Bose–Hubbard model on the rectangular lattice at fixed chemical potential: moment bootstrap

Each site of the infinite rectangular lattice holds any number of bosons, n = b†b. A site has 2 horizontal bonds and 2 vertical bonds.
H = −Σ_horizontal (b_i†b_j + h.c.) − 3 Σ_vertical (b_i†b_j + h.c.) + 3 Σ n_i(n_i − 1) − ½ Σ n_i.
Bound e, the lowest energy per site over all particle numbers.

Bounds and proved ranges are rounded outwards (lower ends down, upper ends up). Gaps come from the rounded bounds.

For a first lower bound, dropping (b_i − b_j)†(b_i − b_j) ≥ 0 from every bond leaves 3n(n − 1) − (17/2)n on each site. For n = 0, 1, 2, … this convex function starts 0, −17/2, −11, −15/2, 2, so e ≥ −11.

Trial states give the upper bounds −7.303 from a mean-field product with ⟨n⟩ = 1.64 and |⟨b⟩| = 1.24; −7.424 from a product of clusters of 4 sites.

The bootstrap works with the moments of a large periodic lattice's ground state, which stays a ground state when averaged over the space group, complex conjugation and the global phase. Let 1 be a neighbour of site 0 across a horizontal bond and 2 be a neighbour across a vertical bond, and average over the choices. Then
e = −½⟨n⟩ + 3⟨b†²b²⟩ − 2⟨b₀†b₁⟩ − 6⟨b₀†b₂⟩.
Minimizing this under constraints that the ground state obeys gives a lower bound. For any operators O, the matrix ⟨O†O′⟩ is positive (positivity), and ⟨[H, O]⟩ = 0 (stationarity). As no O can lower the energy, the matrix G(O, O′) = ½⟨O†[H, O′] + O′†[H, O]⟩ is positive too (stability). For example,
G(b, b) = ½⟨n⟩ − 6⟨b†²b²⟩ + 2⟨b₀†b₁⟩ + 6⟨b₀†b₂⟩
G(b†, b†) = −1/2 + (23/2)⟨n⟩ + 6⟨b†²b²⟩ − 2⟨b₀†b₁⟩ − 6⟨b₀†b₂⟩
G(n, n) = 2⟨b₀†b₁⟩ + 6⟨b₀†b₂⟩
G(b², b²) = −5⟨b†²b²⟩ − 12⟨b†³b³⟩ + 4⟨b₀†²b₀b₁⟩ + 12⟨b₀†²b₀b₂⟩
G(b†b², b†b²) = −(11/2)⟨b†²b²⟩ − (35/2)⟨b†³b³⟩ − 6⟨b†⁴b⁴⟩ + 4⟨b₀†²b₀b₁⟩ + 12⟨b₀†²b₀b₂⟩ + 2⟨b₀†³b₀²b₁⟩ + 6⟨b₀†³b₀²b₂⟩
G(b†², b†²) = 10 + 92⟨n⟩ + 77⟨b†²b²⟩ + 12⟨b†³b³⟩ − 8⟨b₀†b₁⟩ − 24⟨b₀†b₂⟩ − 4⟨b₀†²b₀b₁⟩ − 12⟨b₀†²b₀b₂⟩
G(b, b†b²) = −(11/2)⟨b†²b²⟩ − 6⟨b†³b³⟩ + 2⟨b₀†²b₀b₁⟩ + 6⟨b₀†²b₀b₂⟩

The first rung is positivity for the operators 1, b₀², b₀³, and b, b† and n on site 0 and its 4 neighbours. Later rungs add stationarity and stability, which grow with the moments in use, and these groups of operators with their adjoints (not counting any that the first rung has):
hops (8 operators): b_i†b_j, n_j on bonds at site 0
far (40 operators): b within three steps
two-step (28 operators): b_i†b_k for two-step paths that contain site 0
cubics (42 operators): b_i, n_i b_i, n_i b_j, b_i†b_j² on the hops' bonds
pairs (17 operators): b_i², b_i b_j there
quartics (25 operators): b_i†²b_i², b_i†²b_i b_j, n_i n_j there
integers: ⟨O†(n₀ − m)(n₀ − m − 1)O′⟩ is positive, for m = 0…3 and O of degree 2 or less
Each dual certificate is checked in interval arithmetic. Its residual is controlled by a priori bounds ⟨b†ᵏbᵏ⟩ ≤ 2.5, 3.5, 6.0, 12, … for k = 1, 2, …, which follow from G(bᵏ, bᵏ) ≥ 0.

Each row keeps the earlier constraints. Where there was a choice, the first column shows the gap that each candidate would leave, and the best was taken. Gaps to −7.424 are relative to the size of the best trial state's hopping energy, which is 12.4.
gap if added | added | moments | largest matrix | e ≥ | gap | seconds (other candidates excluded)
– | first rung | 13 | 6 | −11.021 | 29% | 0.03
– | stationarity and stability | 22 | 6 | −11.021 | 29% | 0.04
hops 6.1%, far 29%, two-step 13%, cubics 10%, pairs 29%, quartics 24%, integers 29% | hops | 98 | 14 | −8.178 | 6.1% | 0.07
far 6.0%, two-step 4.2%, cubics 4.2%, pairs 5.3%, quartics 4.1%, integers 6.1% | quartics | 229 | 39 | −7.937 | 4.1% | 0.2
far 4.0%, two-step 2.6%, cubics 3.7%, pairs 4.1%, integers 3.9% | two-step | 480 | 67 | −7.751 | 2.6% | 0.6
far 2.4%, cubics 2.5%, pairs 2.6%, integers 2.6% | far | 519 | 67 | −7.716 | 2.4% | 0.8
cubics 1.8%, pairs 2.3%, integers 2.3% | cubics | 1118 | 67 | −7.643 | 1.8% | 5
pairs 1.8%, integers 1.8% | pairs | 1118 | 67 | −7.643 | 1.8% | 5
– | integers | 1138 | 67 | −7.643 | 1.8% | 5
The last rung has 130 stationarity equations. Its gap is 3.5% without stability, 2.5%* without quartics, 2.5% without far, 2.3% without cubics, 2.3% without two-step, 2.1% without hops and still 1.8% without any one of stationarity, integers or pairs. An asterisk means that the solver stalled short of the optimum, and the entry is the best that was certified with those constraints or some of them.

Some optimal moments of the first and last rungs follow. They are uncertified, and quantities at an optimum use their unrounded values. Extremizing a moment on the last rung, with the energy held below the best trial state's, proves a range for it. A dash marks a first-rung moment that isn't in e, or a range that wasn't calculated.
moment | first rung | last rung | proved range
⟨n⟩ | 1.92 | 1.68 | 1.58 to 1.75
⟨b†²b²⟩ | 1.76 | 1.95 | 1.72 to 2.12
⟨b₀†b₁⟩ | 1.92 | 1.55 | 1.35 to 1.62
⟨b₀†b₂⟩ | 1.917 | 1.592 | –
⟨n₀n₁⟩ | – | 2.736 | –
⟨b†³b³⟩ | – | 1.506 | –
At the last optimum, G(b, b†b²)² ≤ G(b, b) G(b†b², b†b²) reads 2.38² ≤ 1.80 × 9.12. The density is strictly between 1 and 2, which excludes a Mott insulator of integer filling. Maximizing e under the same constraints, with no trial state, gives e ≤ −1.353. In all, −7.643 ≤ e ≤ −7.424. Fitted to the last rung's moments, the operator A ≈ b₀ + 0.28n₀b₀ − 0.18 Σ_horizontal b_j − 0.51 Σ_vertical b_j + 0.0094n₀ Σ_horizontal b_j + 0.037n₀ Σ_vertical b_j − 0.021 Σ_horizontal n_j b_j − 0.035 Σ_vertical n_j b_j has ⟨A†A⟩ = 0.0011 before rounding, against 1.7 for its first term alone, so its square is a nearly tight constraint.

With stationarity, stability, hops, quartics and two-step added, at other chemical potentials:
coefficient of Σ n | e ≥ | trial state's e | ⟨n⟩
5/2 | −3.49 | −3.24 | 0.85 to 1.27
1 | −5.43 | −5.13 | 1.10 to 1.55
−2 | −10.48 | −10.12 | 1.64 to 2.08
−7/2 | −13.60 | −13.20 | 1.91 to 2.34